A lower bound from overlapping impurity models for [5]helicene in the Hubbard model

The molecule is C₂₂H₁₄, with the SMILES c1ccc2c(c1)ccc1ccc3ccc4ccccc4c3c12. Its 22 carbons, numbered in that order, have one π orbital each, and the 26 bonds are 1–2–3–4–5–6, 7–8–…–22, 1–6, 4–22, 5–7, 9–22, 12–21 and 15–20. The Hamiltonian is H = −t Σ hᵢⱼ + U Σ nᵢ↑nᵢ↓, where hᵢⱼ = Σσ (c†ᵢσ cⱼσ + h.c.) hops along a bond. Here t = 1 and U = 2, so energies are in units of t.

We bound E₀, the lowest energy of this finite lattice model with 22 π electrons, by writing H as small impurity models plus free electrons.

Bounds are rounded outwards (lower ones down, upper ones up). Gaps and their percentages come from the printed numbers.

The Hückel levels are ±2.551, ±2.257, ±1.944, ±1.656, ±1.464, ±1.331, ±1.218, ±1.067, ±0.787, ±0.657 and ±0.535, so 22 free electrons close a shell below a gap of 1.070. The best determinant found gives −19.936 and a matrix-product state of bond dimension 320 gives E₀ ≤ −21.333. The difference, 1.397, serves as the correlation energy.

Let P be the spin-summed density matrix of free electrons at a temperature τ. For τ = 0.5, the best of seven tried for single atoms, the chemical potential is 0.00 and the occupations, each rounded from its full value, are 1.99, 1.98, 1.96, 1.93, 1.90, 1.87, 1.84, 1.79, 1.66, 1.58, 1.49, 0.51, 0.42, 0.34, 0.21, 0.16, 0.13, 0.10, 0.07, 0.04, 0.02 and 0.01. In P, atom i is tied to just one other orbital, its bath fᵢ ∝ Σ Pᵢⱼcⱼ over j ≠ i. Since 2n↑n↓ = (n − 1)² + (n − 1), we take from H, for each atom, the two-orbital piece (nᵢ − 1)² − vΣσ(c†ᵢσfᵢσ + h.c.), with fᵢ normalized. What remains has no interaction, and the lowest energies of all the parts add up to a lower bound, although the fᵢ overlap. A piece's lowest energy is 0.5 − √(0.25 + 4v²). Below, fᵢ is row i of 100P, rounded and without its smallest entries, for the first of the equivalent atoms; v is tuned; and the slack is the piece's mean in the symmetry-averaged trial state less its bound.

atoms | fᵢ ∝ | v | energy ≥ | slack
1, 17 | 58c₆ + 57c₂ − 15c₄ − 7c₇ + 4c₉ | 0.48 | −0.5825 | 0.052
2, 18 | 58c₃ + 57c₁ − 15c₅ − 6c₂₂ + 5c₈ | 0.48 | −0.5825 | 0.052
3, 19 | 58c₂ + 52c₄ − 17c₆ − 7c₂₁ − 5c₉ − 3c₇ | 0.48 | −0.5825 | 0.056
4, 20 | 52c₃ + 47c₅ + 46c₂₂ − 15c₁ − 13c₈ − 6c₂₀ − 5c₁₂ − 3c₁₀ | 0.58 | −0.7632 | 0.059
5, 15 | 51c₆ + 50c₇ + 47c₄ − 15c₂ − 12c₉ − 5c₂₁ + 4c₁₁ | 0.59 | −0.7816 | 0.056
6, 16 | 58c₁ + 51c₅ − 17c₃ − 8c₈ − 3c₂₂ | 0.43 | −0.4948 | 0.061
7, 14 | 60c₈ + 50c₅ − 14c₂₂ − 8c₁₀ − 7c₁ + 4c₁₂ − 3c₃ | 0.4 | −0.4434 | 0.066
8, 13 | 60c₇ + 50c₉ − 13c₄ − 8c₆ − 8c₁₁ + 5c₂ − 3c₂₁ | 0.42 | −0.4776 | 0.060
9, 12 | 50c₈ + 50c₁₀ + 47c₂₂ − 12c₅ − 12c₁₂ − 5c₃ − 5c₂₀ + 4c₁ + 4c₁₄ | 0.55 | −0.7084 | 0.064
10, 11 | 60c₁₁ + 50c₉ − 14c₂₁ − 8c₇ − 8c₁₃ + 4c₁₅ − 3c₄ | 0.42 | −0.4776 | 0.063
21, 22 | 48c₂₂ + 47c₁₂ + 46c₂₀ − 14c₁₀ − 14c₁₄ − 7c₃ − 6c₁₈ − 5c₅ − 3c₈ − 3c₁₆ | 0.49 | −0.6002 | 0.074

The 22 pieces add up to at least −12.9886. H's one-body matrix less theirs has eigenvalues e = ±1.3909, ±1.0578, ±0.8153, ±0.6100, ±0.4423, ±0.3412, ±0.2241, ±0.1079, ±0.0593, ±0.0014 and ±0.0003, and the remainder is Σ e(n − 1) over those orbitals. With 22 electrons Σ e(n − 1) is at least −10.101, so E₀ ≥ −10.101 − 12.9886 = −23.0896. The 22 pieces' slacks add up to 1.326, which is 75% of the 1.7566 between this and the upper bound. The pieces take so much hopping that the gap at the Fermi level shrinks from 1.070 to almost nothing in the remainder.

With P unrounded, τ sets how far the baths reach. A piece can also be a bond with its baths (orthogonalized to it and each other), any one-body terms and tuned shares of U. Each bound is found and verified in about 0.2 s for atoms and 1.1 s for bonds, and gaps are shares of the correlation energy.

τ | neighbours' share of Σ Pᵢⱼ², i ≠ j | E₀ ≥ from 22 atoms | gap | E₀ ≥ from 26 bonds | gap
0.1 | 86% | −23.900 | 184% | −22.562 | 88%
0.2 | 87% | −23.668 | 167% | −22.383 | 75%
0.3 | 90% | −23.359 | 145% | −22.170 | 60%
0.5 | 95% | −23.070 | 124% | −22.025 | 50%
0.7 | 97% | −23.124 | 128% | −21.991 | 47%
1 | 99% | −23.392 | 147% | −22.074 | 53%
2 | 99.9% | −23.972 | 189% | −22.327 | 71%

Without baths, the bounds and gaps are −30.937 (687%) for atoms, −28.259 (496%) for bonds, −25.089 (269%) for triples and −22.981 (118%) for connected sets of four. At best, −21.991 ≤ E₀ ≤ −21.333. At other U, the best of those temperatures give:

U | best determinant | E₀ ≤ | τ | E₀ ≥ from atoms | gap | τ | E₀ ≥ from bonds | gap
0.5 | −28.186 | −28.272 | 0.2 | −28.460 | 219% | 0.2 | −28.344 | 84%
1 | −25.436 | −25.782 | 0.3 | −26.413 | 182% | 0.3 | −26.030 | 72%
4 | −11.975 | −14.628 | 1 | −18.024 | 128% | 1 | −15.842 | 46%
8 | −6.357 | −8.195 | 2 | −11.720 | 192% | 2 | −9.350 | 63%